Certified correlations of the spin-1 Heisenberg bond-alternating diamond chain

Each cell n ∈ ℤ has spins aₙ, bₙ and cₙ of length 1 (ħ = 1), and

H = Σₙ [aₙ·bₙ + aₙ·cₙ + 0.5 (bₙ·aₙ₊₁ + cₙ·aₙ₊₁) + 0.25 bₙ·cₙ].

Bound the mean of O = cₙ·bₙ₊₁, averaged over n, in every ground state, and then other correlations.

Bounds are rounded outwards (lower ones down, upper ones up). Widths come from the printed bounds.

The spectrum of O runs from −2 to 1. A matrix-product state of bond dimension χ = 48 has energy at most U = −3.5084 per cell. A ground state of H is a trial state for H + tΣₙO, so if that operator's energy is at least L(t), then t⟨O⟩ ≥ L(t) − U.

For t = 0.25, that operator is the sum of the translates of

K = a₂·b₂ + a₂·c₂ + 0.5 b₁·a₂ + 0.5 c₁·a₂ + 0.0625 b₁·c₁ + 0.1875 b₂·c₂ + 0.25 c₁·b₂.

The lowest sectors of K begin at −3.188 for total spin 1, −3.321 for 2 and −3.3394 for 3. So ⟨O⟩ ≥ (−3.340 + 3.5084)/0.25 ≥ 0.673.

Averaged over translations, any state's density matrix on the consecutive sites b₁, c₁, a₂, b₂, c₂, a₃, b₃ (written b₁…b₃) has equal marginals on its first and last four spins. Minimizing the energy over all such matrices, at round values of t picked with hindsight from the optimization below, gives:

t | L(t) | ⟨O⟩
−5 | −8.423 | ≤ 0.983
−2 | −5.460 | ≤ 0.976
−1 | −4.488 | ≤ 0.980
0.1 | −3.4535 | ≥ 0.549
0.2 | −3.3646 | ≥ 0.719
0.5 | −3.394 | ≥ 0.228

With t optimized for each side, and shown rounded, the interval closes as follows. Each row rests on separate certificates, which are not printed. At infinite t, H drops out, which leaves a bound on O alone, such as an end of its spectrum. Widths are fractions of the operator's spectral range.

best cluster tried of each length, by L(0) | L(0) | best t (lower, upper) | ⟨O⟩ | width | time
b₁…c₂ | −3.582 | 0.287, −∞ | 0.712 to 1 | 9.6% | 0.2 s
a₁…c₂ | −3.573 | 0.281, −∞ | 0.723 to 1 | 9.2% | 0.5 s
b₁…b₃ | −3.545 | 0.284, −1.7 | 0.756 to 0.976 | 7.3% | 2 s

Without any U, b₁…b₃ allows −2 to 1; with U = −2.74999 (χ = 1), −1.226 to 1; with U = −3.338 (χ = 2), 0.174 to 1; with U = −3.489 (χ = 4), 0.689 to 0.985.

The same method bounds other means. The last two columns, from the density matrix that gives L(0) and from the trial state, are uncertified.

operator | spectral range | proved on b₁…b₃ | width | at L(0) | trial state
aₙ·bₙ | 3 | −1.525 to −1.186 | 11% | −1.369 | −1.372
bₙ·aₙ₊₁ | 3 | −1.262 to −0.818 | 15% | −1.049 | −1.015
bₙ·cₙ | 3 | 0.875 to 1 | 4.2% | 0.985 | 1.000
(aₙ·bₙ)² | 3 | 2.147 to 2.763 | 21% | 2.454 | 2.460
(bₙ·cₙ)² | 3 | 1 to 1.054 | 1.8% | 1.000 | 1.000
(cₙ·aₙ₊₁)² | 3 | 1.790 to 2.317 | 18% | 2.051 | 2.011
cₙ·bₙ₊₁ | 3 | 0.756 to 0.976 | 7.3% | 0.912 | 0.882
aₙ·aₙ₊₁ | 3 | 0.610 to 0.972 | 12% | 0.873 | 0.773
aₙ·bₙ₊₁ | 3 | −1.026 to −0.582 | 15% | −0.817 | −0.756

These averages over n have consequences. The spins aₙ and bₙ are entangled for at least some n, as −1.186 < −1, the limit for separable states. The term 0.25 bₙ·cₙ has a positive mean energy, at least 0.218.